The mean square radius and kinetic energy of a valence electron in Hellmann's pseudopotential, for l = 0

One particle moves in the 3D continuum with H = −½∇² + V, where V = −1/r + exp(−r)/r. Its lowest state with angular momentum l = 0 is ψ, with energy E₀. Enclose the mean square radius ⟨r²⟩ and the kinetic energy ⟨T⟩, using trial functions that are exp(−κr) times a polynomial of n terms. Bounds are rounded outwards. Widths are taken from the printed bounds; other table entries, intermediate steps and diagnostics use unrounded values.

The bound τ is rounded up, except where it multiplies another number. The table's energies E and the margin after “within” are rounded up too.

The core term is positive, so V ≥ −1/r, and the second l = 0 level is at least that Coulomb problem's, β = −1/8.

Take the radial trial function φ = g = exp(−3r/8). Averages over the density g²r² are [rᵏ exp(−μr)] = (27/128)(k + 2)!/(3/4 + μ)^(k + 3). Hφ = hg, with h = −5/(8r) − 9/128 + exp(−r)/r. So E = [h] = −15/64 − 9/128 + 27/392 = −1479/6272 ≈ −0.23581, and [h²] = 225/2048 + 135/4096 + 81/16384 − 135/896 − 243/25088 + 27/352 = 566199/8830976 ≈ 0.0641151, which before rounding leaves the variance σ² ≈ 0.0085088. By Temple and Eckart, φ's angle to ψ has tan θ ≤ τ = σ/(β − E) = 0.092243/0.11081 ≈ 0.833.

A small angle alone does not bound an unbounded A. But expanding ⟨ψ|A|φ⟩ about either state shows that their means differ by at most τ(Δ + Δ_ψ), where Δ and Δ_ψ are the standard deviations of A in φ and ψ. For A = r², φ has ⟨A⟩ = 64/3 ≈ 21.33 and ⟨A²⟩ = 10240/9, so Δ = 26.13. The gap limits ψ's spread: Aψ's excited part has the energy ½⟨A′²⟩, so Δ_ψ² ≤ ⟨A′²⟩/(2(β − E)) = 18.05⟨r²⟩. The unknown X = ⟨r²⟩ then obeys X ≤ 43.08 + 3.537√X, so X ≤ 73.38. From below there is only ⟨A⟩ ≥ 0.

Take A = T. For l = 0, the kinetic energy T obeys T/2 − 1/r ≥ −1, so T ≤ 2(H + 1). The error δ = φ − ψ cos θ has ‖δ‖² ≤ τ²/(1 + τ²) = 0.4094 and, by Temple, ⟨δ|H − E₀|δ⟩ = E − E₀ ≤ σ²/(β − E) = 0.0768. So ⟨δ|T|δ⟩ ≤ 2(0.0768 + 0.409×0.7642) < 0.780. In φ, ⟨A⟩ = 9/128 ≈ 0.07031, and since √⟨A⟩ is a norm, cos θ √⟨A⟩ in ψ is within 0.883 of 0.2652. That gives [0.00, 2.24].

Each row takes the round κ with the least τ, in a range set by a numerical estimate of ⟨r⟩, with round coefficients up to n = 2 and Ritz vectors beyond, all evaluated in exact rationals. The times leave out the search:
n | κ | ms | E | σ | τ | ⟨r²⟩ in φ | in ψ | ⟨T⟩ in φ | in ψ
1 | 3/8 | 0.3 | −0.235809 | 0.0922 | 0.833 | 21.33 | [0.0, 73.4] | 0.07031 | [0.00, 2.24]
2 | 4/5 | 0.8 | −0.256111 | 0.0342 | 0.261 | 9.422 | [4.6, 16.1] | 0.1293 | [0.000, 0.517]
3 | 3/4 | 3 | −0.256223 | 0.00668 | 0.0510 | 9.500 | [8.4, 10.7] | 0.1296 | [0.085, 0.184]
4 | 5/8 | 3 | −0.256219 | 0.00424 | 0.0324 | 9.536 | [8.8, 10.3] | 0.1295 | [0.100, 0.163]
6 | 1 | 6 | −0.256231 | 0.00128 | 0.00975 | 9.536 | [9.33, 9.76] | 0.1296 | [0.120, 0.140]
8 | 1 | 7 | −0.256231 | 3.66×10⁻⁵ | 0.000279 | 9.537 | [9.531, 9.544] | 0.12963 | [0.12936, 0.12990]
12 | 6/5 | 16 | −0.256231 | 7.92×10⁻⁶ | 6.04×10⁻⁵ | 9.5375 | [9.5362, 9.5389] | 0.12963 | [0.12956, 0.12969]

The last intervals are 0.028% and 0.10% of their middles wide. Finite differences (uncertified) give ⟨r²⟩ = 9.537 and ⟨T⟩ = 0.1296, and the rest of the spectrum from −0.09, so β keeps 79% of the gap. The worked φ's true tan θ is 0.36, against 0.84. For ⟨r²⟩, the true Δ_ψ is 10.1, against the last row's bound of 12.1.